A one-dimensional cluster ABC with contact forces

The real line holds one particle A of mass 1, one particle B of mass 4 and a fixed centre C. H = Σpᵢ²/2mᵢ + Σgᵢⱼδ(xᵢ − xⱼ) over three pairs (ħ = 1), where g(AB) = 2, g(AC) = −4 and g(BC) = −1. Is ABC stable, and where is the bottom E of its spectrum?

Decimal bounds, including those on the binding energy, are rounded outwards (lower ones down, upper ones up). Percentages come from the printed bounds.

A pair of reduced mass μ has the cusp exp(−κ|x|), with κ = −μg: κ(AB) = −2 × 4/5 = −8/5, κ(AC) = 4 × 1 = 4 and κ(BC) = 1 × 4 = 4. So AC is bound at −½ × 4 × 4 = −8 and BC is bound at −½ × 4 × 1 = −2.

Share each particle's kinetic energy equally among its attractive pairs (one for A, one for B), which then have reduced masses μ(AC) = 1 and μ(BC) = 4. Dropping the AB repulsion leaves E ≥ −Σμg²/2 = −10.

Barta: E is at least the least Hψ/ψ of any positive ψ. The product ψ of the three cusps cancels every δ, and decays in each gap at the rate a = Σκ of the pairs spanning it. With vᵢ = −∂ᵢ ln ψ/mᵢ, the three orderings up to reflection have
ordering | a | v | Hψ/ψ = −Σ½mv² | probability
ABC | 12/5, 8 | −12/5, −7/5, 0 | −72/25 − 98/25 = −34/5 | 3/16
ACB | 12/5, 12/5 | −12/5, 0, 3/5 | −72/25 − 18/25 = −18/5 | 5/8
BAC | 12/5, 8 | −3/5, −28/5, 0 | −18/25 − 392/25 = −82/5 | 3/16
The least value, in BAC, proves E ≥ −82/5 = −16.4000. The probabilities go as 1/Πa, and averaging gives E ≤ −33/5 = −6.6000.

The v need not be a gradient. Squaring ∂ᵢ + mᵢvᵢ proves E ≥ −max Σ½mv² whenever the separation speeds of two neighbours, before and after their exchange, add up to at least −2g: −4 for AB, 8 for AC and 2 for BC. The centre C keeps v = 0. The optimum rounds to this, with v reversed and negated in mirror images.
ordering | v | Σ½mv²
ABC | −1.77, −1.8, 0 | 8.04645
ACB | −3.99, 0, 0.2 | 8.04005
BAC | −0.04, −4.01, 0 | 8.04325
In ACB, for instance, AC has 3.99 + 4.01 = 8 with CAB and CB has 0.2 + 1.8 = 2 with ABC. Hence E ≥ −8.04645.

For an upper bound, let the rate in a gap depend freely on the two groups that it separates: a = 4 for A–BC, 0.01 for B–AC and 4 for C–AB.
ordering | probability | v | Σ½mv² | contacts Σga
ABC | 0.0012 | −4, 0, 0 | 8.000 | 8 − 4 = 4
ACB | 0.4994 | −4, 0, 0.0025 | 8.000 | −16 − 0.01 = −16.01
BAC | 0.4994 | −0.0025, −3.99, 0 | 7.960 | 0.02 − 16 = −15.98
The unrounded entries give E ≤ −7.9899, and sums of 3, 8 and 24 such functions give −7.9999, −7.9999 and −7.9999 (0.32 s).

Against E ≤ −8, the energy of separated fragments, relative gaps are 25% for shared kinetic energy, 105% for Barta and 0.52% for the unrounded v, whose bound is −8.0419 (4 ms). Dropping the AB repulsion lowers that to −10.000.

Thresholds are −8 for B + AC, −2 for A + BC and 0 for C + AB. The upper bound is not below the value for B + AC, so stability is left open, but the binding energy cannot exceed 0.0419.